Two bosons and an impurity in a one-dimensional trap

Two identical bosons A of mass 1 and an atom B of mass 3 move on a continuous line, each in a harmonic trap with ħ = ω = 1. Pairs repel by gδ(x − x′), with g(AA) = 5 and g(AB) = 10. E is the second level of even parity of the internal motion, without the centre of mass's ½.

Bounds are rounded outwards (lower ones down, upper ones up). Gaps come from the printed numbers.

In mass-scaled coordinates this is a plane oscillator, where a pair of reduced mass μ makes a δ line of strength γ = g√μ: 5√(1/2) = 3.5355 for AA and 10√(3/4) = 8.6603 for AB. Each ordering fills a wedge of angle φ, with cos²φ = (1/2) × (3/4)/1² = 3/8 (52.24°) for AAB and cos²φ = (3/4) × (3/4)/3² = 1/16 (75.52°) for ABA. Free levels are 1, 3, 3, 5, 5, 5, 7, 7, …, and hard cores on all three pairs give 1 + 180°/52.24° in AAB, so 3 ≤ E ≤ 4.446.

In the free states with (2, 0) and (0, 2) quanta along and across AA, √π V = 3.5355 × [[1, 0], [0, 1/2]] + 2 × 8.6603 × [[43/128, 45/128], [45/128, 59/128]] ≈ [[9.354, 6.089], [6.089, 9.751]], with eigenvalues 3.460 and 15.645, so first order estimates 3 + 3.460/√π = 4.952, beyond even the hard-core value.

Weinstein weakens each line by letting it act on only n Hermite modes. With G their free resolvent, each negative eigenvalue of 1/γ + G(ε) is a level lifted above ε. Take ε = 3.26 and the mode exp(−x²/2), which leaves 2.76 for the motion across. On one line G = Γ(−1.13)/2Γ(−0.63) = −0.97607. Between lines √π G = Σⱼ C(2j, j) 4⁻ʲ cos²ʲφ/(2j + 1 − ε):
AA and AB: −1/2.26 − (3/16)/0.26 + (27/512)/1.74 + (135/8192)/3.74 + 0.00541/5.74 + …, so the whole series gives G = −0.63621
AB and the other AB: −1/2.26 − (1/32)/0.26 + (3/2048)/1.74 + 7.63×10⁻⁵/3.74 + 4.17×10⁻⁶/5.74 + …, so G = −0.31697.
On AA and the normalized sum of the AB modes (whose coupling to AA gains √2), 1/γ + G = [[0.28284 − 0.97607, −0.89974], [−0.89974, 0.11547 − 0.97607 − 0.31697]], with eigenvalues −1.87 and −0.0036. Of three free levels under 3.26, one can stay, so E ≥ 3.26. At 3.31, [[−0.508, −0.799], [−0.799, −0.976]] lifts one of three, too few.

Rayleigh–Ritz with polynomials in each wedge's polar coordinates gives upper bounds. Gaps are relative to the shift from 3, about 0.810.
n | trial functions | lower | upper | gap | time
1 | hard cores | 3.26 | 4.45 | 147% | 70 ms
2 | 15 | 3.807 | 3.861 | 6.7% | 80 ms
4 | 45 | 3.80949 | 3.80993 | 0.054% | 0.10 s
8 | 91 | 3.80981 | 3.80993 | 0.015% | 0.14 s
16 | 191 | 3.809891 | 3.809925 | 0.0042% | 0.27 s
32 | 305 | 3.809914 | 3.809925 | 0.0014% | 0.59 s
So 3.809914 ≤ E ≤ 3.809925. Eight modes give 3.250 without AA (whose trial ⟨V⟩ is 0.398) and 3.607 without AB (whose trial ⟨V⟩ is 0.059).

The same methods enclose the other low levels of this symmetry.
level | free | bounds (lower at n = 8) | all cores hard
lowest | 1 | [3.20111, 3.20169] | 1 + 180°/75.52° ≈ 3.383 in ABA
third | 3 | [5.1507, 5.1532] | 3 + 180°/75.52° ≈ 5.383 in ABA
fourth | 5 | [5.73344, 5.73385] | 3 + 180°/52.24° ≈ 6.446 in AAB
fifth | 5 | [6.99999, 7.00096] | 5 + 180°/75.52° ≈ 7.383 in ABA
sixth | 5 | [7.1019, 7.1087] | 1 + 360°/52.24° ≈ 7.891 in AAB

Scaling all couplings:
g(AA), g(AB) | lower at n = 16 | upper
0.5, 1 | 3.1568049 | 3.1568051
2.5, 5 | 3.506248 | 3.506280
10, 20 | 4.0853779 | 4.0853855
50, 100 | 4.3684105 | 4.3684111